Is there a complete gap above band 2 of a rectangular lattice with plane group p2gg?

An atom in the infinite continuum has H = −∇² + V with

V = 4 cos x cos y + 4 sin x sin 2y + 4 sin 2x sin y.

The coordinates are the phases bᵢ·r of the cell's reciprocal basis, so ∇² = ∂x² + 0.75∂y², with energies in units of ħ²b₁²/2m. Reciprocal vectors G = (h, j) have integer entries, and |G|² = h² + 0.75j². Bound Δ = min E₃(k) − max E₂(k), over the whole Brillouin zone of the primitive cell.

Bounds are rounded outwards (lower ones down, upper ones up), and squared distances are rounded up. Percentages and bounds on Δ come from the printed numbers, unless marked “before rounding” or “by slope”.

Term by term V ≥ −(4×1 + 4×1 + 4×1) = −12, and subdividing the cell proves V ≥ v = −5.01. Treated as separate oscillators (uncertified), the wells give Δ ≈ 1.1.

well at (in units of π) | per primitive cell | V | curvatures κ | quanta √(2κ) | lowest level
(2/3, 2/3) | 4 | −5.00 | 5.94, 18.6 | 3.45, 6.10 | −0.23
(0, 1) | 2 | −4.00 | 3.00, 4.00 | 2.45, 2.83 | −1.36

Symmetry and time reversal leave 1/4 of the zone, a quadrilateral with corners Γ = (0, 0), Y = (0, 1/2), X = (1/2, 0) and S = (1/2, 1/2), where |k|² ≤ 7/16. Plane waves up to a cutoff give upper bounds. On the rest H(k) ≥ d(G) = (|G| − |k|max)² − 5.01. If every d exceeds −0.8, subtracting Σ V|G⟩⟨G|V/(d + 0.8) over them (Schur) gives a lower matrix, whose levels below −0.8 are lower bounds at every k. Where a coarse search puts the edges, the two matrices give:

G² up to | waves | least d | E₂ at Γ | E₃ at Γ
3 | 11 | (√4 − 0.661)² − 5.01 ≈ −3.2 | ≤ −1.130, no lower bound | ≤ −0.395, no lower bound
6.75 | 23 | (√7 − 0.661)² − 5.01 ≈ −1.1 | ≤ −1.552, no lower bound | ≤ −0.629, no lower bound
13 | 51 | (√15.75 − 0.661)² − 5.01 ≈ 5.9 | [−1.657, −1.641] | [−1.171, −1.107]
27 | 95 | (√27.75 − 0.661)² − 5.01 ≈ 16.2 | [−1.64701, −1.64669] | [−1.1344, −1.1327]
49 | 179 | (√49.75 − 0.661)² − 5.01 ≈ 35.9 | [−1.646877, −1.646875] | [−1.133660, −1.133656]

With 179 waves, the symmetry points and corners show that Δ ≤ −1.133 + 1.647 = 0.514:

k | levels for V = 0 | lower bands, roughly | E₂ | E₃
Γ | 0, 3/4 (×2) | −1.93 | [−1.647, −1.646] | [−1.134, −1.133]
Y | 3/16 (×2), 19/16 (×4) | −1.82 | [−1.821, −1.820] | [−0.948, −0.947]
X | 1/4 (×2), 1 (×4) | −1.81 | [−1.813, −1.812] | [−1.029, −1.028]
S | 7/16 (×4) | −1.81 | [−1.807, −1.806] | [−1.101, −1.100]

In between, use that H(k) − |k|² is affine in k. Cut the domain into six cells and freeze the two lowest states of each centre. Their top Ritz value is at least E₂ and convex in k, so the corners prove E₂ ≤ −1.587:

corners | top Ritz value there
Γ, (0, 1/4), (1/4, 1/4) | −1.591, −1.689, −1.699
Γ, (1/4, 0), (1/4, 1/4) | −1.587, −1.680, −1.703
(0, 1/4), Y, (1/4, 1/4) | −1.699, −1.791, −1.688
(1/4, 0), X, (1/4, 1/4) | −1.691, −1.774, −1.690
(1/4, 1/4), Y, S | −1.717, −1.738, −1.720
(1/4, 1/4), X, S | −1.708, −1.739, −1.734

For E₃, cut the domain afresh, and in each cell add to the lower matrix a large multiple of the projector on the centre's two lowest states. That has rank two, so the least eigenvalue μ is still at most E₃. For any point c, μ − |k − c|² is concave in k, so its least value at the corners bounds the whole cell. With rounded entries this gives E₃ ≥ −1.180:

corners | μ there | c | squared distance to c | least difference
Γ, (0, 1/4), (1/4, 1/4) | −1.173, −1.035, −1.102 | (0.04, 0.04) | 0.003, 0.035, 0.078 | −1.180
Γ, (1/4, 0), (1/4, 1/4) | −1.149, −1.117, −1.106 | (0.08, 0.08) | 0.012, 0.034, 0.051 | −1.161
(0, 1/4), Y, (1/4, 1/4) | −1.030, −0.955, −1.130 | (1/4, 1/4) | 0.063, 0.110, 0 | −1.130
(1/4, 0), X, (1/4, 1/4) | −1.112, −1.046, −1.135 | (0.25, 0.19) | 0.028, 0.090, 0.003 | −1.140
(1/4, 1/4), Y, S | −1.110, −0.995, −1.163 | (0.42, 0.46) | 0.062, 0.178, 0.008 | −1.173
(1/4, 1/4), X, S | −1.113, −1.070, −1.154 | (0.47, 0.36) | 0.058, 0.099, 0.016 | −1.171

Conversely, E₂ ≥ −1.6468765 at Γ and E₃ ≤ −1.1336563 there too, so Δ ≤ 0.5132202. The slack is the distance to that, as a share of its size. Now bisect the worst cell repeatedly, each half keeping its parent's bound if that is better. Here the corner values and distances aren't rounded. For comparison, the last column uses only that √(E + 5.01) has slope at most 1 in k, with at least as many cells.

cells | max E₂ ≤ | min E₃ ≥ | Δ ≥ | slack | time | Δ ≥, by slope
2 + 2 | −1.481 | −1.327 | 0.154 | 70% | 47 ms | −2.093
6 + 6 | −1.587 | −1.176 | 0.411 | 20% | 0.2 s | −1.134
24 + 24 | −1.64673 | −1.13409 | 0.51264 | 0.11% | 0.8 s | −0.253
100 + 100 | −1.6468756 | −1.1336601 | 0.5132155 | 0.00092% | 3.3 s | 0.196

So 0.5132155 ≤ Δ ≤ 0.5132202, and the gap is complete. Before rounding, the cutoff's uncertainty in the two levels behind the upper bound makes up nearly all of this interval. Discarding the cells whose bounds rule them out puts the maximum within 0.002 of Γ and the minimum within 0.011 of Γ, up to symmetry. The oscillator estimate is about 2.1 times the gap.

The same proof at other depths gives:

V scaled by | max E₂ | min E₃ | Δ
0.25 | [0.308, 0.309] | [0.430, 0.432] | [0.121, 0.124]
0.5 | [−0.298, −0.297] | [0.066, 0.068] | [0.363, 0.366]
0.75 | [−0.956, −0.955] | [−0.491, −0.490] | [0.464, 0.466]
1 | [−1.6468765, −1.6468756] | [−1.1336601, −1.1336563] | [0.5132155, 0.5132202]